Free energy of the Ising antiferromagnet in a field on the checkerboard lattice

The infinite checkerboard lattice has sites A and B in each cell (x,y). The bonds are A–A(1,0), A–B, A–B(1,0), A–B(0,−1), A–B(1,−1), B–B(0,1) and their translates, where a bare letter means cell 0. Each site has a spin + or −, and δᵢⱼ is 1 for equal spins and 0 otherwise, while uᵢ is 1 for + and 0 for −. The Boltzmann weight has a factor (3/4)^δᵢⱼ for each bond and 3^uᵢ for each site. Up to a shift of the energy's zero, that is H = −ΣJσᵢσⱼ − hΣσᵢ with βJ = −0.144 and βh = 0.549. Z sums these weights on a box of N sites with free boundaries. Bound p = lim (ln Z)/N, which is −βf per site.

Bounds are rounded outwards (lower ones down, upper ones up). Gaps and percentages come from the printed numbers, unless stated otherwise.

Give the states +, − independent probabilities (7/11, 4/11) on every site. By Gibbs–Bogoliubov, p is at least any state's entropy plus its mean log weight, here 0.6555 + (195/121) ln(3/4) + (7/11) ln 3, so p ≥ 0.8909.

Order the sites by y, then x, then letter, and write the weight as a product of one factor W per site, which depends on that site and on a few earlier ones, its shield. Summing over the last site turns its W into a number R(shield), and so on backwards, so each site multiplies Z by between min R and max R. Moving a positive factor from some sites in one W to their translates in another leaves p unchanged, and can make R more even. Each site is numbered 0, and its shield 1, 2, … is the first k of its list.
A: A(−1,0), B(1,−1), B(0,−1), B(2,−1), B(−1,0), B(3,−1), B(−2,0), B(4,−1), B(−3,0), B(5,−1)
B: A, A(−1,0), B(0,−1), B(−1,0), B(−2,0), B(1,−1), B(2,−1), B(−3,0), B(3,−1), B(−4,0)

With nothing moved, only the sites that interact with site 0 matter.
A: W = (3/4)^(δ₀₁ + δ₀₂ + δ₀₃) · 3^u₀, so R(+++) = 81/64 + 1 = 145/64, R(++−) = R(+−+) = R(−++) = 27/16 + 3/4 = 39/16, R(+−−) = R(−+−) = R(−−+) = 9/4 + 9/16 = 45/16, R(−−−) = 3 + 27/64 = 219/64.
B: W = (3/4)^(δ₀₁ + δ₀₂ + δ₀₃) · 3^u₀, so R(+++) = 81/64 + 1 = 145/64, R(++−) = R(+−+) = R(−++) = 27/16 + 3/4 = 39/16, R(+−−) = R(−+−) = R(−−+) = 9/4 + 9/16 = 45/16, R(−−−) = 3 + 27/64 = 219/64.
Hence 145/64 × 145/64 ≤ e^(2p) ≤ 219/64 × 219/64, and 0.817 ≤ p ≤ 1.231.

At k = 3, move factors from 1 of A to 0 of A; 2 of A to 0 of B; 3 of A to 0 of B; 1 of B to 0 of A; 2 of B to 0 of A and 3 of B to 0 of B.
A: W = (3/4)^(δ₀₁ + δ₀₂ + δ₀₃) · 3^u₀ · (9/10)^(3u₀ − u₁ − u₂ − u₃), so R(+++) = 1.2656 + 1.3717 ≈ 2.637, R(++−) = R(+−+) = R(−++) = 1.519 + 0.926 = 2.445, R(+−−) = R(−+−) = R(−−+) = 1.823 + 0.625 = 2.448, R(−−−) = 2.187 + 0.422 = 2.609.
B: W = (3/4)^(δ₀₁ + δ₀₂ + δ₀₃) · 3^u₀ · (9/10)^(3u₀ − u₁ − u₂ − u₃), so R(+++) = 1.2656 + 1.3717 ≈ 2.637, R(++−) = R(+−+) = R(−++) = 1.519 + 0.926 = 2.445, R(+−−) = R(−+−) = R(−−+) = 1.823 + 0.625 = 2.448, R(−−−) = 2.187 + 0.422 = 2.609.
Hence, rounding outwards, 2.444 × 2.444 ≤ e^(2p) ≤ 2.638 × 2.638, and 0.893 ≤ p ≤ 0.971.

Next, arbitrary moved factors are optimized for each side separately, the lower one by a local search. The upper bound is then the Markov entropy decomposition, which replaces the entropy per site by that of a site given its shield. Gaps are relative to Δ = p − 0.8109, the gain over uniformly random states, which is 0.102 at the midpoint of the best bounds.
k | shield states | p ≥ | p ≤ | gap/Δ | time
3 | 16 | 0.906 | 0.918 | 12% | 0.1 s
4 | 32 | 0.9120 | 0.9144 | 2.4% | 0.1 s
5 | 64 | 0.9120 | 0.9140 | 2.0% | 0.1 s
6 | 128 | 0.91300 | 0.91337 | 0.36% | 0.2 s
7 | 256 | 0.91310 | 0.91327 | 0.17% | 0.2 s
8 | 512 | 0.913169 | 0.913219 | 0.049% | 0.5 s
9 | 1,024 | 0.913185 | 0.913205 | 0.020% | 2 s
10 | 2,048 | 0.9131914 | 0.9131978 | 0.0063% | 6 s

Adding B(3,−1) for A and B(1,−1) for B at k = 6 divides the gap by 5.4, while adding B(−1,0) for A and B(−2,0) for B at k = 5 removes 17% of it. The Bethe approximation, 0.9171, lies 3.8% of Δ above the best upper bound. At k = 8, the upper bound is 1.231 with nothing moved, 0.9657 with one-site factors, 0.913641 with pairs, 0.913226 with triples and 0.913219 with four-site factors, as with all factors. Leaving one site that doesn't interact with site 0 out of a k = 8 shield raises the unrounded upper bound by these shares of Δ: for A, B(2,−1) 4.4%, B(−1,0) 0.34%, B(3,−1) 0.34%, B(−2,0) 0.043%, B(4,−1) 0.047%; for B, B(−1,0) 2.4%, B(−2,0) 0.31%, B(1,−1) 0.33%, B(2,−1) 0.091%, B(−3,0) 0.045%.

The local distribution that attains the k = 10 upper bound has, uncertified, ⟨δᵢⱼ⟩ = 0.492 and ⟨uᵢ⟩ = 0.639, against 0.537 and 0.636 in the product state. With the weight 3^(uᵢ) changed to w^(uᵢ), w = 300/101 gives p ≤ 0.9068504 and w = 303/100 gives p ≤ 0.9195575. As p is convex in ln w, with slope ⟨uᵢ⟩, chords to p ≥ 0.9131914 prove 0.6372 ≤ ⟨uᵢ⟩ ≤ 0.6398, averaged over sites.